Ising triangular-lattice fragment of six spins with a mode that stretches one bond and shortens another

With Pauli matrices X, Y, Z, and no cut-off on the quanta, whose energy is the unit,
H = h + a†a + gV(a + a†), g = 0.4,
h = X₁ + X₂ + X₃ + X₄ + X₅ + X₆ − 0.5(Z₁Z₂ + Z₁Z₆ + Z₂Z₃ + Z₂Z₅ + Z₂Z₆ + Z₃Z₄ + Z₃Z₅ + Z₄Z₅ + Z₅Z₆),
V = Z₁Z₂ − Z₃Z₄.
Enclose the lowest energy E.

Bounds are rounded outwards (lower ones down, upper ones up). Gaps come from the printed numbers.

h has the lowest level −6.86556. With |A|² = A†A, dropping |a + gV|² leaves h − 0.16V² ≥ −7.141, where
V² = 2 − 2Z₁Z₂Z₃Z₄.
The bound ignores the commutators
C = [h, V] = −2i(Y₁Z₂ + Z₁Y₂ − Y₃Z₄ − Z₃Y₄),
D = [V, C] = −4(X₁ + X₂ + X₃ + X₄),
C†C = 16 + 8(X₁X₂ + X₃X₄) − 8(Y₁Z₂Y₃Z₄ + Y₁Z₂Z₃Y₄ + Z₁Y₂Y₃Z₄ + Z₁Y₂Z₃Y₄).

Eigenstates have ⟨[H, Va]⟩ = ⟨(C − V)a − gV²⟩ = 0. Adding cg times this and its adjoint turns the square into |a + g(1 − c)V − gcC|², and leaves h − g²[(1 + c²)V² − c(1 − c)D + c²C†C]. Its lowest level, a lower bound on E for any c, is at least −7.051 at c = 0.05, −6.995 at 0.1, −6.972 at 0.15, −6.984 at 0.2 and −7.032 at 0.25 (near the best of eleven values tried, 30 ms in all). For c = 0.15 the operator is
h − 0.1636V² + 0.0204D − 0.0036C†C = −0.3848 + 0.9184(X₁ + X₂ + X₃ + X₄) + X₅ + X₆ − 0.0288(X₁X₂ + X₃X₄) − 0.5(Z₁Z₂ + Z₁Z₆ + Z₂Z₃ + Z₂Z₅ + Z₂Z₆ + Z₃Z₄ + Z₃Z₅ + Z₄Z₅ + Z₅Z₆) + 0.0288(Y₁Z₂Y₃Z₄ + Y₁Z₂Z₃Y₄ + Z₁Y₂Y₃Z₄ + Z₁Y₂Z₃Y₄) + 0.3272Z₁Z₂Z₃Z₄.

The adiabatic bound works with the coordinate q = (a + a†)/2 instead. The zero-point energy of an oscillator of frequency κ gives a†a ≥ (1 − κ²)q² − (1 − κ)/2, and what is left can be minimized at each q. The lowest level of h + 0.8qV is concave in q, so it lies above its chords, and its slope is at most 1.6 in size. At q = −1, −0.8, …, 1 it is at least −7.144, −7.046, −6.969, −6.913, −6.879, −6.866, −6.875, −6.905, −6.958, −7.033, −7.131. With κ = 0.7 the worst piece is −6.866 + 0.065q + 0.51q² − 0.15, at q ≈ −0.064, so E ≥ −7.019. A finer and wider grid gives −6.944 at κ = 0.85, and a coherent state at q = 0 gives E ≤ −6.865.

Ritz gives −6.9188 with 1 quantum, −6.92300 with 2 and −6.9234129 with 4. From below, E ≥ x if every 64×64 pivot Fₙ = h + n − x − (n + 1)g²VFₙ₊₁⁻¹V is positive, where a completed square shows Fₙ ≥ n/2 for large n. With that and Ritz at 15 quanta, E is in [−6.9234148, −6.9234147] (0.1 s). Relative to the shift from h's level (≈ 0.0579) the gaps are 376% (square), 84% (commutator) and 36% (adiabatic).

uncertified means | h | V² | D | C†C
lowest level at c = 0 | −6.85 | 1.83 | 13.42 | 26.50
at c = 0.15 | −6.86 | 1.75 | 13.15 | 26.76
Ritz state, with ⟨a†a⟩ ≈ 0.018 | −6.81 | 1.69 | 12.89 | 27.87

As g varies, with the lower bounds on the left:
g | square | commutator (c) | adiabatic (κ) | E | coherent state
0.1 | −6.882 | −6.872 (0.15) | −6.872 (0.99) | [−6.869, −6.868] | −6.865
0.2 | −6.931 | −6.891 (0.15) | −6.887 (0.96) | [−6.880, −6.879] | −6.865
0.3 | −7.016 | −6.924 (0.15) | −6.912 (0.92) | [−6.897, −6.896] | −6.865
0.4 | −7.141 | −6.972 (0.15) | −6.944 (0.85) | [−6.924, −6.923] | −6.865
0.6 | −7.537 | −7.133 (0.15) | −7.068 (0.6) | [−7.016, −7.015] | −6.865
0.8 | −8.184 | −7.443 (0.2) | −7.388 (0.2) | [−7.227, −7.226] | −6.933